Magnetization steps of spins 1/2 on a sawtooth chain of 5 triangles

All 11 sites have spin s = 1/2. H = Σ J Sᵢ·Sⱼ over 15 bonds:
J = 1 on 1–2, 1–3, 2–3, 3–4, 3–5, 4–5, 5–6, 5–7, 6–7, 7–8, 7–9, 8–9, 9–10, 9–11, 10–11
Bound the lowest energy E(S) of each total spin. With M the total Sᶻ, which M are provably the ground state's in H − hM?

Bounds on E(S) are rounded outwards (lower ones down, upper ones up), and the largest ε is rounded up. Gaps, steps and percentages come from the printed numbers.

The polarized state has E(11/2) = 15×0.25 = 3.75. A magnon Σ uᵢS⁻ᵢ lowers this by ε if εuᵢ = Σⱼ J sⱼ(uᵢ − uⱼ). Here Σⱼ J sⱼ is 1 on {1,2,4,6,8,10,11} and 2 on {3,5,7,9}, which leads to ε(ε − 3/2)²(ε⁴ − 6ε³ + 11ε² − 6ε + 9/16)(ε⁴ − 6ε³ + 12ε² − 9ε + 33/16) = 0. The largest ε is the top root of ε⁴ − 6ε³ + 11ε² − 6ε + 9/16, just under 2.8826. Magnons are bosons whose hard cores and SᶻSᶻ repulsion (J > 0) only raise the energy, so E(11/2 − k) ≥ 3.75 − 2.8826k, and ε is the saturation field.

For S = 7/2, split H − 1.5M into solvable pieces, whose minima add up to a lower bound. S(A) sums the spins on the sites A. M′ is a piece's own M:
  0.5 S(1,2,3)² − 1.5M′ is least at spin 1/2: 0.5×0.75 − 1.5×(1/2) = −0.375; likewise S(9,10,11)²
  0.5 S(3,4,5)² is least at spin 1/2: 0.5×0.75 = 0.375; likewise S(7,8,9)²
  0.5 S(5,6,7)² − 1.5M′ is least at spin 1/2: 0.5×0.75 − 1.5×(1/2) = −0.375
The pieces' fields total 1.5 on 1, 2, 3, 5, 6, 7, 9, 10, 11; 0 on 4, 8. The field missing on single spins costs at most 2×1.5×(1/2) = 1.5. Subtract the squares' s(s+1) terms, 5.625. The sum is −2×0.375 + 2×0.375 − 0.375 − 1.5 − 5.625 = −7.5, so at M = S, E(S) ≥ −7.5 + 1.5S.

A moment bound minimizes ⟨H⟩ requiring only ⟨O†O⟩ ≥ 0 for spin polynomials O of a given degree (at degree 3, scalars and vectors on connected sites), and that S² acts as S(S+1) in the moments used. From degree 2 it also uses two facts about a sector's lowest state: ⟨[H, Sᵢ·Sⱼ×Sₖ]⟩ = 0, and ⟨[O, [H, O]]⟩ ≥ 0 for O = Σ c Sᵢ·Sⱼ. At S = 7/2 the sizes are 21 (<0.1 s), 277 (0.2 s) and 553 (0.5 s) moments. Certified bounds on E(S), with the pieces retuned for each S:
S | multiplets | magnons ≥ | pieces ≥ | degree 1 ≥ | degree 2 ≥ | degree 3 ≥ | trial ≤
9/2 | 10 | 0.867 | 0.750 | −3.670 | 0.867 | 0.867 | 0.868
7/2 | 44 | −2.016 | −2.250 | −4.738 | −1.605 | −1.582 | −1.580
5/2 | 110 | −4.898 | −3.750 | −5.362 | −3.015 | −2.947 | −2.939
3/2 | 165 | −7.781 | −3.750 | −5.618 | −3.614 | −3.485 | −3.465
1/2 | 132 | −10.663 | −3.750 | −5.626 | −3.751 | −3.751 | −3.749

Relative to the spectrum's width, about 3.75 + 3.749 = 7.499, the worst gaps to the trial energies are 92% for magnons (at S = 1/2), 11% for pieces (at S = 5/2), 61% for degree 1 (at S = 9/2), 2.0% for degree 2 (at S = 3/2) and 0.27% for degree 3 (at S = 3/2).

M = S is lowest wherever its trial energy − hS is below the lower bound − hS′ of every other spin S′. That proves these steps below saturation:
  M = 1/2 between h = 0 and −3.485 + 3.749 = 0.264
  M = 3/2 between h = −3.465 + 3.75 = 0.285 and −2.947 + 3.465 = 0.518
  M = 5/2 between h = −2.939 + 3.485 = 0.546 and −1.582 + 2.939 = 1.357
  M = 7/2 between h = −1.58 + 2.947 = 1.367 and 0.867 + 1.58 = 2.447
  M = 9/2 between h = 0.868 + 1.582 = 2.45 and 3.75 − 0.868 = 2.882
The widest of these, at 7/11 of the full M, spans 37% of the saturation field.